How low can the lattice energy of rigid-ion AgGdF₄ be, over all crystal structures?

Ions are modelled as classical hard spheres with central point charges: Ag⁺ of radius 1.15 Å, Gd³⁺ of radius 1 Å and F⁻ of radius 1.35 Å. Two ions that don't overlap have the energy Z_i Z_j/r, with r in Å, so the unit is e²/(4πε₀ Å), about 14.4 eV. The radii only define a model, which needn't reproduce a real compound. Bound E₀, the infimum of the Ewald energy per formula unit over all periodic arrangements with the composition AgGdF₄, at any density and with any cell.

Bounds are rounded outwards (lower ones down, upper ones up), and the separate crystals' energies up. Gaps come from the printed bounds, as does the final percentage saved, which is rounded up.

Onsager spreads each charge over its ion's surface. By Newton's theorem no pair energy changes, and the total with the self-energies Z²/(2R) is a nonnegative field energy. So E₀ ≥ −(1/1.15 + 9/1 + 4/1.35)/2 ≈ −(0.8696 + 9 + 2.963)/2 ≥ −6.42. Shells of like sign may overlap, since that only lowers their repulsion. So the cations' shells can grow by δ if the anions' shrink by δ. The best δ solves 1/(1.15 + δ)² + 9/(1 + δ)² = 4/(1.35 − δ)², and δ = 0.43 gives E₀ ≥ −(1/1.58 + 9/1.43 + 4/0.92)/2 ≈ −(0.6329 + 6.2937 + 4.3478)/2 ≥ −5.638.

The contact distances are Ag–Ag 2.3, Ag–Gd 2.15, Ag–F 2.5, Gd–Gd 2, Gd–F 2.35, F–F 2.7, and the radius ratios are 0.85 and 0.74. Each structure type (or its antitype) below has its free parameters tuned within a range and is shrunk until ions touch. Only the nearest shells are listed.
type | F around Ag | F around Gd | touching, to 0.5% | volume (Å³) | E, at most
TlAlF₄ (c/a = 1.72) | 8 at 3.73, 8 at 4.68 | 6 at 2.35, 16 at 5.25–5.26 | Gd–F | 179 | −4.298
zircon (c/a = 0.98) | 4 at 2.50, 4 at 4.40 | 4 at 2.35, 4 at 2.98 | Ag–F, Gd–F | 140 | −4.297
The first is P4/mmm with a = 4.700 and c/a = 1.72, Ag at (1/2, 1/2, 1/2), Gd at (0, 0, 0), F at (0, 1/2, 0) and (0, 0, 0.291). Separate crystals, AgF (CsCl type, −0.705) + GdF₃ (Y(OH)₃ type, −3.954), give −4.659, which is lower.
The TlAlF₄ type lies 1.34 above the better smearing bound. No shells overlap in it, so all of that is field energy.

More generally, replace each pair energy by a smooth h_ij(r) that is no larger beyond contact. If the matrix of Fourier transforms ĥ_ij(k) is positive semidefinite, the sum of h over all pairs and self-pairs is a sum of squares over k, so E₀ ≥ −[h_AgAg(0) + h_GdGd(0) + 4h_FF(0)]/2. A semidefinite program takes h_ij as a Gaussian-smoothed pair energy plus a polynomial in r² times a Gaussian, and interval arithmetic verifies it. Its dual is the relaxed optimum, a set of neighbour shells (uncertified, and counted only above 0.02 neighbours) that no crystal need have. Gaps are relative to the best lattice energy found.
method | F touching Ag | F touching Gd | h_AgAg(0), h_GdGd(0), h_FF(0) | lower bound | gap | seconds (per Gaussian width)
ionic radii | – | – | 0.870, 9.000, 0.741 | −6.42 | 38% | –
shifted radii | – | – | 0.633, 6.294, 1.087 | −5.638 | 21% | –
degree 3 | 4 | 14.3 | 0.519, 5.103, 1.155 | −5.121 | 9.9% | 0.7
degree 7 | 3.89 | 12.3 | 0.510, 4.981, 1.112 | −4.970 | 6.7% | 1.5
degree 15 | 3.87 | 12 | 0.510, 4.978, 1.106 | −4.956 | 6.4% | 3.7
degree 23 | 3.87 | 12 | 0.5099, 4.9778, 1.1054 | −4.955 | 6.4% | 8.8
So −4.955 ≤ E₀ ≤ −4.659.

nearest shells | relaxed optimum | TlAlF₄ type
Ag around Ag | 7.97 at 6.56, 4.6 at 8.38 | 4 at 4.70, 4 at 6.65
Gd around Ag | 4.12 at 3.99, 3.78 at 6.39 | 8 at 5.23, 16 at 8.46
F around Ag | 3.87 at 2.50, 4.96 at 4.17 | 8 at 3.73, 8 at 4.68
Gd around Gd | 12.1 at 3.83, 19 at 6.22 | 4 at 4.70, 4 at 6.65
F around Gd | 12 at 2.35, 15.9 at 4.00 | 6 at 2.35, 16 at 5.25–5.26
F around F | 10.5 at 2.70, 17.2 at 4.23 | 6 at 3.32–3.33, 0.5 at 3.38
Without the hard cores between like charges, the bound falls to −5.058, and the optimum has F–F pairs at 2.45.

So forming AgGdF₄ from the separate crystals above can save at most 6.4% of their lattice energy.